The low levels of LiH₈¹⁰⁺ as a centred heptagonal pyramid

Nucleus 1 (charge 3) is at (0,0,0); nuclei 2–8 (charge 1) are at height z = 0, 1.5 from the z axis, at azimuths 0°, 360/7°, …, 2160/7°; nucleus 9 (charge 1) is at (0,0,1.5). They are held fixed. An electron in ℝ³, at distances r₁, …, r₉ from them, has H = −½Δ − 3/r₁ − 1/r₂ − … − 1/r₉ in atomic units. Which levels lie below −4.805, and in what order?

Bounds are rounded outwards (lower ones down, upper ones up). Gaps come from the printed bounds, as does the estimate's percentage error, which is rounded down.

The point group C₇v makes the sites within {2–8} equivalent. Its 5 symmetry sectors are named here by a function that belongs to each, about the centroid, (s) being the invariant one and φ the azimuth; (x,y), (xy) and (cos 3φ) are 2-fold. The second level of (s) is called 2(s). One s orbital on each of the 9 sites spans 3×(s), (x,y), (xy) and (cos 3φ), and the 27 p orbitals span 4×(s), 5×(x,y), 3×(xy), 3×(cos 3φ) and (sin 7φ).

Charge 3 alone has shells at −9/2, −9/8 and −1/2, and the others add −5.33 at its site. First-order perturbation theory within each shell is uncertified, and its states needn't resemble the true ones. Matched to each sector's levels by rank, it puts 1(s) near −9.830, 1(x,y) near −5.835, 2(s) near −5.506, 3(s) near −5.071 and 1(xy) near −3.212.

By Birman–Schwinger, the levels below −(3.1)²/2 are as many as the eigenvalues above 3.1 of Σ ZᵢPᵢₙ/n, where Zᵢ is site i's charge and Pᵢₙ projects on its shell n of Sturmians (hydrogen orbitals with exponent 3.1) in the inner product of −½Δ + 4.805. Past shell N, replacing 1/n by 0 can only lower that count, and by 1/(N+1) only raise it. The larger count is finite once 11/(N+1) < 3.1, from N = 3 on. Interval arithmetic gives these numbers of levels in each sector, and of states in all:
N | (s) | (x,y) | (xy) | others | states | time
2 | ≥1 | ≥0 | ≥0 | ≥0 | ≥1 | 10 ms
3 | 1–7 | 0–4 | 0–2 | 0–2 | 1–23 | 40 ms
4 | 2–4 | 1 | 0–1 | 0 | 4–8 | 50 ms
6 | 3 | 1 | 0–1 | 0 | 5–7 | 70 ms
8 | 3 | 1 | 1 | 0 | 7 | 0.2 s
So exactly 7 states, not counting spin, lie below −4.805.

Moving the exponent from 3.1 until a count changes encloses each level E.
level | N=4 (0.1 s) | N=8 (0.3 s) | N=13 (3.2 s) | functions | last gap/(−E)
1(s) | [−11.0, −8.1] | [−9.99, −9.64] | [−9.879, −9.784] | 679 | 1%
2(s) | [−6.83, −4.82] | [−6.18, −6.00] | [−6.117, −6.070] | 679 | 0.8%
3(s) | [−6.04, −4.22] | [−5.836, −5.777] | [−5.823, −5.809] | 679 | 0.2%
1(x,y) | [−6.63, −5.10] | [−6.396, −6.366] | [−6.3881, −6.3820] | 1061 | 0.1%
1(xy) | [−5.55, −3.40] | [−5.066, −5.000] | [−5.0524, −5.0428] | 1045 | 0.2%
Of 7 pairs of levels in different sectors, these columns order 2, 7 and 7. N = 13 proves 1(s) < 1(x,y) < 2(s) < 3(s) < 1(xy).

The first excitation, to 1(x,y), costs between 3.39 and 3.50. Among the pairs of levels in different sectors that the first-order estimate orders, these bounds confirm 7 and reverse none. The estimate −3.212 for 1(xy) is at least 36% too high.

With all lengths times 2, N = 13 gives 1(s) in [−7.34, −6.94], 1(x,y) in [−3.874, −3.861], 2(s) in [−3.914, −3.827], 3(s) in [−3.691, −3.667] and 1(xy) in [−3.291, −3.272]. These enclosures don't show that any pair changes order.